A quantum dot of eleven unit cubes in two layers

Layer 1:
· · ·
A B C
D E ·

Layer 2:
· F G
H I J
K · ·

Layers are stacked along z, with x to the right and y up the page. Bound the lowest eigenvalue λ of the continuum −∇² in the union of A to K, with ψ = 0 on its surface. Where is the coarse lower bound's slack?

Bounds are rounded outwards (lower ones down, upper ones up). Gaps come from the printed bounds.

Enlarging the dot lowers λ, so the enclosing 3×3×2 box gives λ ≥ π²(1/9 + 1/9 + 1/4) ≥ 4.660. The ball of the same volume 11, with a radius just under 1.3797, lies lower too (Faber–Krahn), so λ ≥ π²/1.3797² ≥ 5.184. Along a wall-to-wall chord of length ℓ, the kinetic energy is at least π²/ℓ² per unit probability. Summed over the axis-parallel chords through a point, 1/ℓ² is 1/9 + 1/4 + 1/4 = 11/18 in A, B, H, I and J; 1/4 + 1/4 + 1/4 = 3/4 in D; 1/9 + 1/4 + 1 = 49/36 in C; 1/4 + 1/4 + 1 = 3/2 in E, F, G and K. So λ ≥ 11π²/18 ≥ 6.031.

A plane section, which costs at least its own lowest level (certified separately), can replace two of the chords. Each cube then pays for its section and for the chord normal to it.

normal | sections and their lower bounds | a cheapest cube | λ ≥
x | ADHK 4.93; BEFI 8.58; CGJ 9.58 | A: 4.93 + π²/9 | 6.02
y | ABCHIJ 3.56; DEK 9.58; FG 12.33 | A: 3.56 + π²/4 | 6.02
z | FGHIJK 4.66; ABCDE 4.69 | H: 4.66 + π²/4 | 7.12

The inscribed 3×1×2 box ABCHIJ gives λ ≤ 49π²/36 ≤ 13.44. A better trial state mixes the normalized ground states of four boxes, each extended by zero: u₁ on ABCHIJ (3×1×2, level 13.44), u₂ on ABDE (2×2×1, level 14.81), u₃ on ADHK (1×2×2, level 14.81) and u₄ on FGIJ (2×2×1, level 14.81). Where they overlap, (∫uᵢuⱼ, ∫∇uᵢ·∇uⱼ) is (0.291, 1.77) for u₁u₂ and u₁u₄; (0.214, 1.30) for u₁u₃; (0.360, 2.67) for u₂u₃. These are rounded to the safe side, and ψ = 5u₁ + 3u₂ + 3u₃ + 2u₄ has ∫ψ² ≥ 74.45 and ∫|∇ψ|² ≤ 837.38, so λ ≤ 11.25.

Hersch's method gives each shared face its own number p, and adds p∫ψ² over that face to the energy on one side and −p∫ψ² on the other, which changes nothing in total. Each cube then separates into intervals with these Robin coefficients at their ends (∞ at walls), and λ is at least the lowest cube's level. The table gives each interval's two coefficients and its ground state, with rounded constants and coordinates measured within the cube, and adds up the exact levels, each rounded down.

cube | x ends: ground state | y | z | level ≥
A | (∞, −0.1): sin(1.50x) | (0.6, ∞): sin(1.88(1−y)) | (∞, 0.2): sin(1.69z) | 2.26 + 3.53 + 2.85 = 8.64
B | (0.1, 1.5): cos(1.05x − 0.095) | (1.7, ∞): sin(2.22(1−y)) | (∞, 0.1): sin(1.63z) | 1.10 + 4.94 + 2.66 = 8.70
C | (−1.5, ∞): sinh(1.29(1−x)) | (∞, ∞): sin(πy) | (∞, −0.8): sin(0.759z) | −1.66 + 9.86 + 0.57 = 8.77
D | (∞, 0.5): sin(1.84x) | (∞, −0.6): sin(1.05y) | (∞, 1.1): sin(2.06z) | 3.37 + 1.10 + 4.24 = 8.71
E | (−0.5, ∞): sin(1.17(1−x)) | (∞, −1.7): sinh(1.55y) | (∞, ∞): sin(πz) | 1.35 − 2.42 + 9.86 = 8.79
F | (∞, 1): sin(2.03x) | (−2.3, ∞): sinh(2.25(1−y)) | (∞, ∞): sin(πz) | 4.11 − 5.06 + 9.86 = 8.91
G | (−1, ∞): (1−x) | (−1.3, ∞): sinh(0.978(1−y)) | (∞, ∞): sin(πz) | −0.96 + 9.86 = 8.90
H | (∞, −0.2): sin(1.43x) | (1.3, ∞): sin(2.12(1−y)) | (−0.2, ∞): sin(1.43(1−z)) | 2.05 + 4.49 + 2.05 = 8.59
I | (0.2, 0.9): cos(0.959x − 0.21) | (∞, 2.3): sin(2.35y) | (−0.1, ∞): sin(1.50(1−z)) | 0.91 + 5.50 + 2.26 = 8.67
J | (−0.9, ∞): sin(0.542(1−x)) | (∞, 1.3): sin(2.12y) | (0.8, ∞): sin(1.96(1−z)) | 0.29 + 4.49 + 3.83 = 8.61
K | (∞, ∞): sin(πx) | (∞, −1.3): sinh(0.978y) | (−1.1, ∞): sinh(0.553(1−z)) | 9.86 − 0.96 − 0.31 = 8.59

Hence λ ≥ 8.59, set by H and K, which beats the planes' 7.12. Subdividing tightens this. Each row below uses the optimal p on its grid for the lower bound, and Rayleigh–Ritz with piecewise triquadratic functions for the upper one. Graded parts grow as 1:3:5 from both ends.

parts per side | numbers p | functions | lower | upper | gap/upper | time
1 | 15 | 31 | 8.69 | 10.31 | 16% | 10 ms
2 equal | 192 | 447 | 9.20 | 10.07 | 8.6% | 50 ms
4 equal | 1824 | 4543 | 9.56 | 9.98 | 4.2% | 0.5 s
4 graded | 1824 | 4543 | 9.66 | 9.96 | 3.0% | 0.5 s
6 graded | 6480 | 16511 | 9.79 | 9.94 | 1.5% | 3.2 s

With undivided cubes, the best p makes all 11 levels equal, and their Lagrange multipliers act as probabilities. On the best trial state the 11 inequalities have a total slack of 9.94 − 8.69 ≈ 1.3. The shares, uncertified, are:

cube | multiplier | trial probability | slack
B | 22.5% | 22.5% | 27.0%
A | 14.1% | 19.7% | 6.5%
I | 21.2% | 17.7% | 27.0%
H | 11.5% | 12.7% | 14.5%
D | 8.8% | 9.8% | 9.2%
E | 5.8% | 4.9% | 5.1%
J | 4.6% | 4.2% | 3.6%
K | 3.9% | 3.6% | 3.2%
C | 2.5% | 2.3% | 0.9%
F | 3.5% | 1.7% | 2.5%
G | 1.6% | 0.9% | 0.5%